Randomly frozen atoms in a harmonic breathing pyrochlore lattice: the zero-point energy

Atoms of mass 1 on the infinite breathing pyrochlore lattice (up and down tetrahedra share corners) have one displacement x each. A site has 3 up bonds and 3 down bonds. A bond costs ½K(x_i − x_j)², with K = 2 (up) and 1 (down). Independently, with probability 3/4, each atom is frozen in place.
Bound the quantum ground-state energy per atom, e, with ħ = 1.

Bounds and ranges, including those in percent, are rounded outwards (lower ends down, upper ends up). Gaps and other percentages come from the printed bounds.

Let ξ = 1 or 0 be the factor on an atom's inverse mass, so that ξ_k = ⟨ξᵏ⟩ = 1/4 for every k ≥ 1. With D the force-constant matrix in mass-weighted coordinates, e = ½ tr √D per atom. This is 1.447205 to 1.447236 if every ξ = 1, and 0 if every ξ = 0. It is jointly concave in the ξ's and, as a trace norm, jointly convex in their square roots. By Jensen's inequality, the uniform crystal with ξ = 1/4 gives e ≤ 0.724, and that with ξ = 1/16 = ⟨√ξ⟩² gives e ≥ 0.361. The latter is also the energy of two pure domains, up to rounding.

At most μ₀ = 1/4 mode per atom can have ω > 0. The moments μ_k = tr Dᵏ per atom are sums over closed walks on the atoms. Staying has the weight 9/m, and stepping along a bond −K/m. Using one atom j times brings a factor ξ_j:
μ₁ = 9ξ₁ = 9/4
μ₂ = 81ξ₂ + 15ξ₁² = 339/16
μ₃ = 729ξ₃ + 405ξ₁ξ₂ − 54ξ₁³ = 6615/32
μ₄ = 6561ξ₄ + 4860ξ₁ξ₃ + 2481ξ₂² − 1596ξ₁²ξ₂ + 102ξ₁⁴ = 265539/128
μ₅ = 59049ξ₅ + 54675ξ₁ξ₄ + 56970ξ₂ξ₃ − 14040ξ₁²ξ₃ − 15030ξ₁ξ₂² + 2520ξ₁³ξ₂ = 340731/16

Now 2e sums ω over the modes, and μ_k sums ω²ᵏ. By Hölder's inequality, e ≤ ½√(μ₀μ₁) ≤ 0.3750 and e ≥ ½√(μ₁³/μ₂) ≥ 0.3666. Polynomials that are nonnegative for ω ≥ 0 and have no odd power beyond ω, summed over the modes, do better:
(ω − 3)⁴(ω² + 12ω + 45) = ω⁶ − 45ω⁴ + 1215ω² − 3888ω + 3645 ≥ 0, so 7776e ≤ 3645μ₀ + 1215μ₁ − 45μ₂ + μ₃, or e ≤ 0.3728.
ω(ω − 3)⁴(ω³ + 12ω² + 52.2ω + 86.4) = ω⁸ − 37.8ω⁶ + 567ω⁴ − 5103ω² + 6998.4ω ≥ 0, so 13996.8e ≥ 5103μ₁ − 567μ₂ + 37.8μ₃ − μ₄, or e ≥ 0.3720.

Such polynomials with n double roots need the moments up to μ_2n, and the best roots are Gauss nodes. The moments are exact, from an expansion in the fluctuations of ξ with the listed number of terms.
n | μ_2n/μ_(2n−1) | terms | e ≥ | e ≤ | gap/upper bound | seconds from n − 1 to n
2 | 10.0 | 368 | 0.37226 | 0.37268 | 0.11% | 0.004
3 | 10.5 | 3036 | 0.372577 | 0.372614 | 0.0099% | 0.009
4 | 10.7 | 23552 | 0.372604 | 0.372610 | 0.0016% | 0.06
In all, 0.372604 ≤ e ≤ 0.372610.

The random mixture lies 2.983% to 2.988% above two pure domains. At other probabilities, with n = 5:
probability | μ₁ | μ₂ | e ≥ | e ≤ | excess over domains
0.1 | 8.1 | 85.05 | 1.30928 | 1.30961 | 0.51% to 0.55%
0.25 | 6.75 | 69.1875 | 1.098774 | 1.098846 | 1.229% to 1.239%
0.5 | 4.5 | 44.25 | 0.739507 | 0.739516 | 2.195% to 2.200%
0.9 | 0.9 | 8.25 | 0.149636 | 0.149637 | 3.394% to 3.398%